Ising model on the stacked triangular lattice, with J₁, J₂, J₃, J₄ and J₅

The infinite stacked triangular lattice consists of the integer points (x, y, z), with metric R² = x² + xy + y² + 2z². Each site has a spin σ = ±1, and H = Σ J σᵢσⱼ, counting each pair once, with couplings labelled by symmetry class.

class | R² | example | pairs per site
1 | 1 | (0,0,0) to (1,0,0) | 3
2 | 2 | (0,0,0) to (0,0,1) | 1
3 | 3 | (0,0,0) to (1,0,1), Δz = ±1 | 6
4 | 4 | (0,0,0) to (2,0,0) | 3
5 | 5 | (0,0,0) to (1,1,1) | 6

Bound the ground-state energy per site, E₀, for (J₁, J₂, J₃, J₄, J₅) = (10, −8, −7, 1, 2), (5, 3, 3, 1, −1), (8, 3, 4, 2, 1), (6, 1, 2, 1, 1) and (4, 1, −1, −1, −1).

With spatial averages C = ⟨σᵢσⱼ⟩, the energy per site is E = 3J₁C₁ + J₂C₂ + 6J₃C₃ + 3J₄C₄ + 6J₅C₅. An inequality that holds in every state of a small cluster can be averaged over all the cluster's symmetry images. That makes it a linear constraint on these moments in any configuration, periodic or not. Below, a, b, c, … are the values on a cluster's sites, in order, and brackets give the classes of their pairs. Each step adds a constraint that the last optimum violates, and minimizes E again. The steps were picked from a wider search, with the final certificate known.

For (10, −8, −7, 1, 2), E = 30C₁ − 8C₂ − 42C₃ + 3C₄ + 12C₅. Term by term, E ≥ −95 at the moments (C₁, C₂, C₃, C₄, C₅) = (−1, 1, 1, −1, −1).
On the triangle a (0,0,0), b (0,1,0), c (1,0,1) [ab in class 1; ac, bc in 3], ⟨(a+b−c)²⟩ = 3 + 2C₁ − 4C₃ ≥ 1, as the sum is odd, so L₁ = 1 + C₁ − 2C₃ ≥ 0. It was −2 at the last optimum; now linear programming gives E ≥ −53 at (−1, 1, 0, −1, −1).
On the right triangle a (0,0,0), b (1,0,0), c (0,0,1) [ab in 1; ac in 2; bc in 3], (a+b−c)² ≥ 1 gives L₂ = 1 + C₁ − C₂ − C₃ ≥ 0. It was −1; now E ≥ −45 at (−1, 0, 0, −1, −1).
On (0,0,0), (1,0,0), (0,1,0) [all pairs in class 1], (a+b+c)² ≥ 1 gives L₃ = 1 + 3C₁ ≥ 0. It was −2; now E ≥ −125/3 at (−1/3, 1/3, 1/3, −1, −1).
On (0,0,0), (2,0,0), (0,2,0) [all pairs in class 4], (a+b+c)² ≥ 1 gives L₄ = 1 + 3C₄ ≥ 0. It was −2; now E ≥ −119/3 at (−1/3, 1/3, 1/3, −1/3, −1).
On the tetrahedron a (0,0,1), b (0,0,0), c (2,−1,1), d (1,1,0) [ab in 2; bc, cd, da in 5], one of a = b, b ≠ c, c ≠ d, d ≠ a must fail. Their failure rates obey (1 − C₂)/2 + 3(1 + C₅)/2 ≥ 1, or L₅ = 2 − C₂ + 3C₅ ≥ 0. It was −4/3; now E ≥ −103/3 at (−1/3, 1/3, 1/3, −1/3, −5/9).
On a (0,0,0), b (1,0,0), c (0,1,0), d (0,0,1), e (1,0,1) [ab, ac, bc, de in 1; ad, be in 2; ae, bd, cd, ce in 3], ⟨(a+b+c−d−e)²⟩ = 5 + 8C₁ − 4C₂ − 8C₃ ≥ 1, so L₆ = 1 + 2C₁ − C₂ − 2C₃ ≥ 0. It was −2/3; now E ≥ −95/3 at (−1/3, −1/3, 1/3, −1/3, −7/9).
The certificate is E + 95/3 = 17L₁ + (5/3)L₃ + L₄ + 4L₅ + 4L₆, in which no term is negative. From above, a search of periodic cells suggests σ = −1 only at (0,0,0), (2,0,0), (0,1,0), (0,0,1), (1,0,1), (0,2,1), with periods (1,1,0), (0,0,2), (3,−3,0) (12-site cell). Per cell 24 of 36, 8 of 12, 24 of 72, 24 of 36 and 64 of 72 pairs are antiparallel, which matches the optimum, so E₀ = −95/3.
Relative to the ordering energy (a uniformly random configuration’s energy minus this one’s), 95/3, the gap went 200%, 67%, 42%, 32%, 25%, 8.4%, 0, and dropping one constraint reopens it to 48% (L₁), 11% (L₃), 6.3% (L₄), 8.4% (L₅) or 8.4% (L₆). For general couplings the multipliers are J₂ − 3J₃ + 2J₅ on L₁, (3J₁ + J₂ + 3J₃ + 2J₅)/3 on L₃, J₄ on L₄, 2J₅ on L₅ and −J₂ − 2J₅ on L₆. Varying J₂ alone, the proof holds for −13 ≤ J₂ ≤ −4. Above −4 the structure is beaten by σ = −1 only where 2x − 2y + 3z ≡ 0, 1, 2 mod 6 (6-site cell), with moments (−1/3, −1, 1/3, −1/3, −1).

For (5, 3, 3, 1, −1), E = 15C₁ + 3C₂ + 18C₃ + 3C₄ − 6C₅. With L₁ to L₆, E ≥ −33 at (−1/3, −1, −1, −1/3, 1).
On the sites of L₁, (a+b+c)² ≥ 1 gives L₇ = 1 + C₁ + 2C₃ ≥ 0. It was −4/3; now E ≥ −21 at (−1/3, −1, −1/3, −1/3, 1).
On the sites of L₂, (a+b+c)² ≥ 1 gives L₈ = 1 + C₁ + C₂ + C₃ ≥ 0. It was −2/3; now E ≥ −19 at (−1/3, −1/3, −1/3, −1/3, 1).
On the sites of L₅, one of a ≠ b, b = c, c = d, d = a must fail. Their failure rates obey (1 + C₂)/2 + 3(1 − C₅)/2 ≥ 1, or L₉ = 2 + C₂ − 3C₅ ≥ 0. It was −4/3; now E ≥ −49/3 at (−1/3, −1/3, −1/3, −1/3, 5/9).
On the sites of L₆, ⟨(a+b+c+d+e)²⟩ = 5 + 8C₁ + 4C₂ + 8C₃ ≥ 1, so L₁₀ = 1 + 2C₁ + C₂ + 2C₃ ≥ 0. It was −2/3; now E ≥ −47/3 at (−1/3, 1/3, −1/3, −1/3, 7/9).
The certificate is E + 47/3 = (5/3)L₃ + L₄ + 8L₇ + 2L₉ + L₁₀. Take σ = −1 only where x − y + 3z ≡ 0, 1, 3 mod 6 (6-site cell). Per cell 12 of 18, 2 of 6, 24 of 36, 12 of 18 and 4 of 36 pairs are antiparallel, which matches the optimum, so E₀ = −47/3.
Relative to the ordering energy, 47/3, the gap went 111%, 34%, 21%, 4.3%, 0, and dropping one constraint reopens it to 5.3% (L₃), 13% (L₄), 40% (L₇), 8.5% (L₉) or 4.3% (L₁₀). The simpler choice of σ = +1 only where x − y ≡ 0 mod 3 (3-site cell) has moments (−1/3, 1, −1/3, −1/3, 1), so the certificate's nonzero term is L₁₀ = 2/3, and it lies 2/3 above the lower bound.

For (8, 3, 4, 2, 1), E = 24C₁ + 3C₂ + 24C₃ + 6C₄ + 6C₅. With L₁ to L₁₀, E ≥ −61/3 at (−1/3, 1/3, −1/3, −1/3, −5/9).
On (0,0,0), (1,0,0), (1,1,1) [ab in 1; bc in 3; ac in 5], (a+b+c)² ≥ 1 gives L₁₁ = 1 + C₁ + C₃ + C₅ ≥ 0. It was −2/9; now E ≥ −19 at (−1/3, 1/3, −1/3, −1/3, −1/3).
On a (1,0,0), b (0,1,0), c (1,1,0), d (0,0,1), e (2,0,1) [ab, ac, bc in 1; ad, ae, bd, ce in 3; de in 4; be, cd in 5], ⟨(a+b+c+d+e)²⟩ = 5 + 6C₁ + 8C₃ + 2C₄ + 4C₅ ≥ 1, so L₁₂ = 2 + 3C₁ + 4C₃ + C₄ + 2C₅ ≥ 0. It was −4/3; now E ≥ −15 at (−1/3, 1/3, −1/3, −1/3, 1/3).
The certificate is E + 15 = 2L₃ + L₄ + 3L₇ + 3L₁₀ + 3L₁₂. Take σ = −1 only where 2x − 2y + 3z ≡ 0, 1, 4 mod 6 (6-site cell). Per cell 12 of 18, 2 of 6, 24 of 36, 12 of 18 and 12 of 36 pairs are antiparallel, which matches the optimum, so E₀ = −15.
Relative to the ordering energy, 15, the gap went 36%, 27%, 0, and dropping one constraint reopens it to 6.7% (L₃), 13% (L₄), 13% (L₇), 13% (L₁₀) or 27% (L₁₂). As C₃ = −1/3 − (1/6)L₃ + (1/2)L₇, any configuration within ε of E₀ has −1/3 − (1/12)ε ≤ C₃ ≤ −1/3 + (1/6)ε.

For (6, 1, 2, 1, 1), E = 18C₁ + C₂ + 12C₃ + 3C₄ + 6C₅. With L₁ to L₁₂, E ≥ −10 at (−1/3, −1, 1/3, −1/3, −1).
The certificate is E + 10 = (11/4)L₃ + (1/4)L₄ + (1/2)L₅ + (3/2)L₁₀ + (9/4)L₁₂. Take σ = −1 only where 2x − 2y + 3z ≡ 0, 1, 2 mod 6 (6-site cell). Per cell 12 of 18, 6 of 6, 12 of 36, 12 of 18 and 36 of 36 pairs are antiparallel, which matches the optimum, so E₀ = −10.
Relative to the ordering energy, 10, dropping one constraint reopens the gap to 10% (L₃) or 27% (L₁₂). Dropping just L₄, L₅ or L₁₀ costs nothing. For general couplings the multipliers are (4J₁ − J₂ − 5J₃ − 2J₅)/4 on L₃, (J₂ − 3J₃ + 4J₄ + 2J₅)/4 on L₄, (J₂ − 3J₃ + 6J₅)/2 on L₅, (3J₂ − 3J₃ + 6J₅)/2 on L₁₀ and (9J₃ − 3J₂ − 6J₅)/4 on L₁₂. Varying J₅ alone, the proof holds for 5/6 ≤ J₅ ≤ 5/2. Below 5/6 the structure is beaten by σ = −1 only where 2x − 2y + 3z ≡ 0, 1, 4 mod 6 (6-site cell), with moments (−1/3, 1/3, −1/3, −1/3, 1/3).

For (4, 1, −1, −1, −1), E = 12C₁ + C₂ − 6C₃ − 3C₄ − 6C₅. With L₁ to L₁₂, E ≥ −38/3 at (−1/3, −1/3, 1/3, 1, 5/9).
On the sites of L₁₁, (a+b−c)² ≥ 1 gives L₁₃ = 1 + C₁ − C₃ − C₅ ≥ 0. It was −2/9; now E ≥ −12 at (−1/3, −1, 1/3, 1, 1/3).
The certificate is E + 12 = (3/2)L₁ + (5/2)L₃ + L₉ + 3L₁₃ + 3(1 − C₄). Take σ = −1 only where y + z ≡ 0 mod 2 (2-site cell). Per cell 4 of 6, 2 of 2, 4 of 12, 0 of 6 and 4 of 12 pairs are antiparallel, which matches the optimum, so E₀ = −12.
Relative to the ordering energy, 12, the gap went 5.6%, 0, and dropping one constraint reopens it to 4.2% (L₃) or 5.6% (L₁₃). Dropping just L₁ or L₉ costs nothing. The simpler choice of σ = +1 everywhere has moments (1, 1, 1, 1, 1), so the certificate's nonzero term is L₃ = 4, and it lies (5/2)·4 = 10 above the lower bound.

The searches whose results were kept took 2 s.